Testing the correlations of five spins 1/2

Let Cᵢⱼ = 4⟨Sᵢ·Sⱼ⟩, with ħ = 1. Does any state have these values?
  (a) C₁₂ = −0.8, C₁₃ = −0.1, C₁₄ = −0.9, C₁₅ = 0.6, C₂₃ = −0.6, C₂₄ = 0, C₂₅ = −0.8, C₃₄ = −2.1, C₃₅ = −0.3, C₄₅ = 0
  (b) C₁₂ = −0.5, C₁₃ = −0.8, C₁₄ = −0.6, C₁₅ = −1.4, C₂₃ = −0.4, C₂₄ = −1.1, C₂₅ = −1.1, C₃₄ = −1.5, C₃₅ = −0.6, C₄₅ = −0.6
  (c) C₁₂ = −1.1, C₁₃ = −1, C₁₄ = −1.6, C₁₅ = −0.3, C₂₃ = −0.6, C₂₄ = −0.2, C₂₅ = −1.4, C₃₄ = −0.4, C₃₅ = −0.9, C₄₅ = −1

(a) Each lies in a pair's range, [−3, 1]. The total spin S of a group fixes Σ Sᵢ·Sⱼ over its pairs at [S(S+1) − Σ s(s+1)]/2, and two groups with largest spins a ≥ b have a scalar product of at least −b(a + 1). So sums of C have floors, which the tables test on each group of sites.

For three sites, the sum over all pairs is at least 4·(3/4 − 3·(3/4))/2, at S = 1/2. The sum from each site in turn to the rest, such as C₁₂ + C₁₃, is at least 4·(−1/2)·2.
sites | all pairs ≥ −3 | each site with the rest ≥ −4
1 2 3 | −1.5 | −0.9, −1.4, −0.7
1 2 4 | −1.7 | −1.7, −0.8, −0.9
1 2 5 | −1 | −0.2, −1.6, −0.2
1 3 4 | −3.1 | −1, −2.2, −3
1 3 5 | 0.2 | 0.5, −0.4, 0.3
1 4 5 | −0.3 | −0.3, −0.9, 0.6
2 3 4 | −2.7 | −0.6, −2.7, −2.1
2 3 5 | −1.7 | −1.4, −0.9, −1.1
2 4 5 | −0.8 | −0.8, 0, −0.8
3 4 5 | −2.4 | −2.4, −2.1, −0.3

So no state has them: C₁₃ + C₁₄ + C₃₄ = −0.1 − 0.9 − 2.1 = −3.1 is 3.3% beyond its floor.

(b) Each lies in a pair's range, [−3, 1].

sites | all pairs ≥ −3 | each site with the rest ≥ −4
1 2 3 | −1.7 | −1.3, −0.9, −1.2
1 2 4 | −2.2 | −1.1, −1.6, −1.7
1 2 5 | −3 | −1.9, −1.6, −2.5
1 3 4 | −2.9 | −1.4, −2.3, −2.1
1 3 5 | −2.8 | −2.2, −1.4, −2
1 4 5 | −2.6 | −2, −1.2, −2
2 3 4 | −3 | −1.5, −1.9, −2.6
2 3 5 | −2.1 | −1.5, −1, −1.7
2 4 5 | −2.8 | −2.2, −1.7, −1.7
3 4 5 | −2.7 | −2.1, −2.1, −1.2

For four sites, the sum over all pairs is at least 4·(0 − 4·(3/4))/2, at S = 0. The sum from each site in turn to the rest, such as C₁₂ + C₁₃ + C₁₄, is at least 4·(−1/2)·(5/2). The three ways of splitting them into two pairs give sums such as C₁₃ + C₁₄ + C₂₃ + C₂₄, of at least 4·(−1)·2.
sites | all pairs ≥ −6 | each site with the rest ≥ −5 | two against two ≥ −8
1 2 3 4 | −4.9 | −1.9, −2, −2.7, −3.2 | −2.9, −3, −3.9
1 2 3 5 | −4.8 | −2.7, −2, −1.8, −3.1 | −3.7, −2.9, −3
1 2 4 5 | −5.3 | −2.5, −2.7, −2.3, −3.1 | −4.2, −3.6, −2.8
1 3 4 5 | −5.5 | −2.8, −2.9, −2.7, −2.6 | −4.1, −4.3, −2.6
2 3 4 5 | −5.3 | −2.6, −2.5, −3.2, −2.3 | −4.3, −3.6, −2.7

For five sites, the sum over all pairs is at least 4·(3/4 − 5·(3/4))/2, at S = 1/2. The sum from each site in turn to the rest, such as C₁₂ + C₁₃ + C₁₄ + C₁₅, is at least 4·(−1/2)·3.
sites | all pairs ≥ −6 | each site with the rest ≥ −6
1 2 3 4 5 | −8.6 | −3.3, −3.1, −3.3, −3.8, −3.7

So no state has them: C₁₂ + C₁₃ + C₁₄ + C₁₅ + C₂₃ + C₂₄ + C₂₅ + C₃₄ + C₃₅ + C₄₅ = −0.5 − 0.8 − 0.6 − 1.4 − 0.4 − 1.1 − 1.1 − 1.5 − 0.6 − 0.6 = −8.6 is 43% beyond its floor.

(c) Each lies in a pair's range, [−3, 1].

sites | all pairs ≥ −3 | each site with the rest ≥ −4
1 2 3 | −2.7 | −2.1, −1.7, −1.6
1 2 4 | −2.9 | −2.7, −1.3, −1.8
1 2 5 | −2.8 | −1.4, −2.5, −1.7
1 3 4 | −3 | −2.6, −1.4, −2
1 3 5 | −2.2 | −1.3, −1.9, −1.2
1 4 5 | −2.9 | −1.9, −2.6, −1.3
2 3 4 | −1.2 | −0.8, −1, −0.6
2 3 5 | −2.9 | −2, −1.5, −2.3
2 4 5 | −2.6 | −1.6, −1.2, −2.4
3 4 5 | −2.3 | −1.3, −1.4, −1.9

sites | all pairs ≥ −6 | each site with the rest ≥ −5 | two against two ≥ −8
1 2 3 4 | −4.9 | −3.7, −1.9, −2, −2.2 | −3.4, −3.7, −2.7
1 2 3 5 | −5.3 | −2.4, −3.1, −2.5, −2.6 | −3.3, −2.9, −4.4
1 2 4 5 | −5.6 | −3, −2.7, −2.8, −2.7 | −3.5, −2.6, −5.1
1 3 4 5 | −5.2 | −2.9, −2.3, −3, −2.2 | −3.2, −2.7, −4.5
2 3 4 5 | −4.5 | −2.2, −1.9, −1.6, −3.3 | −2.9, −3.4, −2.7

sites | all pairs ≥ −6 | each site with the rest ≥ −6
1 2 3 4 5 | −8.5 | −4, −3.3, −2.9, −3.2, −3.6

So no state has them: C₁₂ + C₁₃ + C₁₄ + C₁₅ + C₂₃ + C₂₄ + C₂₅ + C₃₄ + C₃₅ + C₄₅ = −1.1 − 1 − 1.6 − 0.3 − 0.6 − 0.2 − 1.4 − 0.4 − 0.9 − 1 = −8.5 is 42% beyond its floor.